Rotating before bounding: an Ising–XXZ model on a triangle

Each site has a spin ½ with Pauli matrices X, Y, Z, and a string is a product of these. Enclose the lowest eigenvalue E₀ of
  (a) H = −2Z₁Z₂ − 2Z₁Z₃ − 2Z₂Z₃ + X₂X₃ + Y₂Y₃
  (b) H = −3Z₁Z₂ − 3Z₁Z₃ − 3Z₂Z₃ + X₂X₃ + Y₂Y₃
  (c) H = 4Z₁Z₂ + 3Z₁Z₃ + 4Z₂Z₃ + 4X₂X₃ + 4Y₂Y₃
  (d) H = −Z₁Z₂ − Z₁Z₃ − Z₂Z₃ + X₁X₃ + Y₁Y₃

Bounds, including intermediate ones, are rounded outwards (lower ones down, upper ones up). Percentages come from the rounded numbers as printed.

(a) A sum Σ aP of mutually anticommuting strings squares to Σ a², so it is at least −√(Σ a²). Splitting the terms into such groups,
  −2Z₁Z₂ + X₂X₃ ≥ −√(4 + 1) = −√5
  −2Z₁Z₃ + Y₂Y₃ ≥ −√(4 + 1) = −√5
  −2Z₂Z₃ ≥ −2
and E₀ ≥ −2 − 2√5 ≥ −6.4722.

A unitary U = exp(iθG/2) keeps the spectrum but changes this bound, so G and θ can be chosen to improve it. A string P that anticommutes with G becomes U†PU = cP + i·sPG, where c = cos θ and s = sin θ. G = Z₁Y₂X₃ with c = 0.6, s = −0.8 sends
  −2Z₁Z₂ → −1.2Z₁Z₂ + 1.6X₂X₃, −2Z₁Z₃ → −1.2Z₁Z₃ − 1.6Y₂Y₃, X₂X₃ → 0.6X₂X₃ + 0.8Z₁Z₂, Y₂Y₃ → 0.6Y₂Y₃ − 0.8Z₁Z₃
and gives H′ = −0.4Z₁Z₂ + 2.2X₂X₃ − 2Z₁Z₃ − Y₂Y₃ − 2Z₂Z₃.

Grouping again,
  −0.4Z₁Z₂ − Y₂Y₃ ≥ −1.078
  2.2X₂X₃ − 2Z₁Z₃ ≥ −2.974
  −2Z₂Z₃ ≥ −2
so E₀ ≥ −6.052.

For an upper bound, use the original H and take the state (unnormalized, with Z = 1 on ↑):
  |↑↑↑⟩ on sites 1, 2 and 3, with ⟨Z₁Z₂⟩ = ⟨Z₁Z₃⟩ = ⟨Z₂Z₃⟩ = 1, ⟨X₂X₃⟩ = ⟨Y₂Y₃⟩ = 0
This gives ⟨H⟩ = −2 − 2 − 2 = −6.

Hence −6.052 ≤ E₀ ≤ −6, a gap of 0.87% of the trial energy's depth below the spectrum's mean (at 0). Numerically (uncertified) E₀ ≈ −6.0000, so the lower bound has all of the slack.

(b) Grouping the terms,
  −3Z₁Z₂ + X₂X₃ ≥ −√(9 + 1) = −√10
  −3Z₁Z₃ + Y₂Y₃ ≥ −√(9 + 1) = −√10
  −3Z₂Z₃ ≥ −3
and E₀ ≥ −3 − 2√10 ≥ −9.3246.

G = Z₁Y₂X₃ with c = 0.6, s = −0.8 sends
  −3Z₁Z₂ → −1.8Z₁Z₂ + 2.4X₂X₃, −3Z₁Z₃ → −1.8Z₁Z₃ − 2.4Y₂Y₃, X₂X₃ → 0.6X₂X₃ + 0.8Z₁Z₂, Y₂Y₃ → 0.6Y₂Y₃ − 0.8Z₁Z₃
and gives H′ = −Z₁Z₂ + 3X₂X₃ − 2.6Z₁Z₃ − 1.8Y₂Y₃ − 3Z₂Z₃.

Grouping again,
  −Z₁Z₂ − 1.8Y₂Y₃ ≥ −2.06
  3X₂X₃ − 2.6Z₁Z₃ ≥ −3.97
  −3Z₂Z₃ ≥ −3
so E₀ ≥ −9.03.

For an upper bound, use the original H and take the state:
  |↑↑↑⟩ on sites 1, 2 and 3, with ⟨Z₁Z₂⟩ = ⟨Z₁Z₃⟩ = ⟨Z₂Z₃⟩ = 1, ⟨X₂X₃⟩ = ⟨Y₂Y₃⟩ = 0
This gives ⟨H⟩ = −3 − 3 − 3 = −9.

Hence −9.03 ≤ E₀ ≤ −9, a gap of 0.33% of the trial energy's depth below the spectrum's mean (at 0). Numerically E₀ ≈ −9.0000, so the lower bound has all of the slack.

(c) Grouping the terms,
  4Z₁Z₂ + 4X₂X₃ ≥ −√(16 + 16) = −4√2
  3Z₁Z₃ + 4Y₂Y₃ ≥ −√(9 + 16) = −5
  4Z₂Z₃ ≥ −4
and E₀ ≥ −9 − 4√2 ≥ −14.6569.

G = Z₁Y₂X₃ with c = 0.6, s = 0.8 sends
  4Z₁Z₂ → 2.4Z₁Z₂ + 3.2X₂X₃, 3Z₁Z₃ → 1.8Z₁Z₃ − 2.4Y₂Y₃, 4X₂X₃ → 2.4X₂X₃ − 3.2Z₁Z₂, 4Y₂Y₃ → 2.4Y₂Y₃ + 3.2Z₁Z₃
and gives H′ = −0.8Z₁Z₂ + 5.6X₂X₃ + 5Z₁Z₃ + 4Z₂Z₃.

Grouping again,
  −0.8Z₁Z₂ ≥ −0.8
  5.6X₂X₃ + 5Z₁Z₃ ≥ −7.508
  4Z₂Z₃ ≥ −4
so E₀ ≥ −12.308.

For an upper bound, use the original H and take these blocks side by side:
  |↑⟩ on site 1, with ⟨Z₁⟩ = 1
  6|↑↓⟩ − 7|↓↑⟩ on sites 2 and 3, with ⟨Z₂⟩ = −13/85, ⟨Z₃⟩ = 13/85, ⟨X₂X₃⟩ = ⟨Y₂Y₃⟩ = −84/85, ⟨Z₂Z₃⟩ = −1
A term's mean is the product of its parts' means in the blocks. This gives ⟨H⟩ = 4·(−13/85) + 3·(13/85) + 4·(−1) + 4·(−84/85) + 4·(−84/85) = −205/17 ≤ −12.0588.

Hence −12.308 ≤ E₀ ≤ −12.0588, a gap of 2.1% of the trial energy's depth below the spectrum's mean (at 0). Numerically E₀ ≈ −12.0623, so the lower bound has 99% of the slack.

(d) Grouping the terms,
  −Z₁Z₂ + X₁X₃ ≥ −√(1 + 1) = −√2
  −Z₂Z₃ + Y₁Y₃ ≥ −√(1 + 1) = −√2
  −Z₁Z₃ ≥ −1
and E₀ ≥ −1 − 2√2 ≥ −3.8285.

G = Y₁Z₂X₃ with c = 0.6, s = −0.8 sends
  −Z₁Z₂ → −0.6Z₁Z₂ + 0.8X₁X₃, −Z₂Z₃ → −0.6Z₂Z₃ − 0.8Y₁Y₃, X₁X₃ → 0.6X₁X₃ + 0.8Z₁Z₂, Y₁Y₃ → 0.6Y₁Y₃ − 0.8Z₂Z₃
and gives H′ = 0.2Z₁Z₂ + 1.4X₁X₃ − Z₁Z₃ − 1.4Z₂Z₃ − 0.2Y₁Y₃.

Grouping again,
  0.2Z₁Z₂ − 0.2Y₁Y₃ ≥ −0.283
  1.4X₁X₃ − 1.4Z₂Z₃ ≥ −1.98
  −Z₁Z₃ ≥ −1
so E₀ ≥ −3.263.

For an upper bound, use the original H and take the state:
  |↑↑↑⟩ on sites 1, 2 and 3, with ⟨X₁X₃⟩ = ⟨Y₁Y₃⟩ = 0, ⟨Z₁Z₂⟩ = ⟨Z₁Z₃⟩ = ⟨Z₂Z₃⟩ = 1
This gives ⟨H⟩ = −1 − 1 − 1 = −3.

Hence −3.263 ≤ E₀ ≤ −3, a gap of 8.8% of the trial energy's depth below the spectrum's mean (at 0). Numerically E₀ ≈ −3.0000, so the lower bound has all of the slack.